Zero-point energy of ⁹Be¹²⁰Sn from local energies

The ³Σ⁻ state of ⁹Be¹²⁰Sn, not rotating and with electron spin ignored, is modelled in cm⁻¹ on the whole line by

H = −7.26 d²/dx² + V, V = 6100y² + 1400y³ + 300y⁴, y = 1 − e⁻ˣ < 1.

Here x = 1.9(r − 2.386) for a bond length r in Å, and the reduced mass 8.3822 u gives the kinetic coefficient K = 7.26. V was fitted to CCSD(T)/def2-TZVPP energies from 2.04 to 2.98 Å (rms error 9 cm⁻¹ about its unrounded minimum) and made to keep a single well outside that range; the rounded numbers define H.

Enclose the lowest eigenvalue E₀, and test the spectroscopic formulas for ⁹Be¹²⁰Sn against it. All claims are about this model, not about experiment.

Bounds, including any figure marked "at least", are rounded outwards (lower ones down, upper ones up). Slacks and percentages come from the printed numbers.

Expanding, V = 6100(x² − 0.7705x³ + 0.2883x⁴ + …). Perturbation theory then gives levels Y₀₀ + ωₑ(v + ½) − ωₑxₑ(v + ½)², with ωₑ = 2√(7.26·6100) = 420.88478, ωₑxₑ = 4.94211 and Dunham's constant Y₀₀ = −0.15804.

A Morse curve D(y − η)² has levels (2v + 1)√(KD)(1 − η) − K(v + ½)². With D = 4496 and η = −0.0077, V minus that curve is about −0.2666 − 69.24y + 1604y² + 1400y³ + 300y⁴, which is at least −1.01 (lowest at y = 0.021). So

E₀ ≥ √(7.26·4496)·1.0077 − 7.26/4 − 1.01 ≥ 179.2.

For A = d/dx + W(y), H = K A†A + U with U = V − KW² + K(1 − y)dW/dy, so E₀ ≥ min U. A linear W repeats the Morse comparison. A term wy² in W would cancel the 1400y³ at w ≈ 3.33, and keeps U bounded below for |w| < √(300/7.26) = 6.43. Take

W = −0.38504 + 28.935y + 3.32y²,
U ≈ 208.992 − 0.09246y − 7.965y² + 5.148y³ + 220y⁴.

U has minima 208.919 at y = −0.141 and 208.919 at y = 0.129, so E₀ ≥ 208.91. That removes 99.5% of the Morse bound's slack. It is still 0.14 under the best upper bound below, 209.051658. In an uncertified grid solution the discarded K⟨A†A⟩ accounts for 0.00026 cm⁻¹, and the rest is the mean of U above the bound.

From above, take φ = exp(−28.57x − 28.9e⁻ˣ). Integrating by parts, 57.8⟨yⁿ⁺¹⟩ = (0.66 − n)⟨yⁿ⟩ + n⟨yⁿ⁻¹⟩, so ⟨y⟩ = 0.01142, ⟨y²⟩ = 0.01723387, ⟨y³⟩ = −4.43×10⁻⁶ and ⟨y⁴⟩ = 0.0008947. The kinetic energy is 7.26·28.57/2, and

E₀ ≤ ⟨H⟩ ≈ 103.7091 + 105.1266 − 0.0062 + 0.2684, at most 209.098.

The local energy Hφ/φ ≈ 209.02 − 71.34y + 36.38y² + 1400y³ + 300y⁴ has variance σ² = 58.417. Also V ≥ 4550(y + 0.022)² − 9, which puts E₁ above 531.9. Temple's inequality, E₀ ≥ ⟨H⟩ − σ²/(E₁ − ⟨H⟩), then lowers ⟨H⟩ by 58.417/(531.9 − 209.098) ≈ 0.1810, to E₀ ≥ 208.916.

Now multiply φ by a polynomial F(y). Any positive ψ gives Barta's bound E₀ ≥ min Hψ/ψ, which is the factorization with W = −ψ′/ψ; a linear program chooses F for it. Temple's bound uses the F of lowest energy (Ritz's). Each slack is the distance below 209.051658, relative to the anharmonic shift |E₀ − ωₑ/2| = 1.39.

degree ≤ | Barta | slack | Temple | slack | Ritz (upper) | time
0 | −14105.6 | 1030000% | 208.916 | 9.8% | 209.098 | 300 ms
2 | −6777.9 | 503000% | 208.92 | 9.5% | 209.098 | 400 ms
4 | −2315.3 | 182000% | 209.0504 | 0.091% | 209.05185 | 500 ms
6 | 34.6 | 12600% | 209.051650 | 0.00058% | 209.051659 | 800 ms
8 | 209.0455 | 0.44% | 209.051657 | 7.2×10⁻⁵% | 209.051658 | 2.7 s

Barta's certificate for degree ≤ 6 is F = 1 + 1.96y + 12.29y² + 32.22y³ + 39.266y⁴ + 21.055y⁵ + 4.265y⁶. Its local energy dips to 34.61 at y = −3.290, 39.09 at y = −1.587, 36.52 at y = −0.593 and 35.17 at y = −0.005, while φ has an rms width of 0.13 in y. Sturm's theorem shows that neither F nor (H − 34.6)(Fφ)/φ has a root with y ≤ 1.

Barta's bound passes Temple's for φ alone at degree 8. For ⁹Be¹²⁰Sn the best enclosure is 209.051657 ≤ E₀ ≤ 209.051658 cm⁻¹. Hence ωₑ/2 = 210.44 is too high by at least 1.3, ωₑ/2 − ωₑxₑ/4 = 209.207 is too high by at least 0.15 and ωₑ/2 − ωₑxₑ/4 + Y₀₀ = 209.04882 is too low by at least 0.0028.

Gaps and ratios use the printed bounds unless stated. Intermediate decimals and uncertified values are each rounded from full precision, but the tested formulas use the printed constants. The final lower bound is the table's at degree 8, and the worked certificates are lower rungs.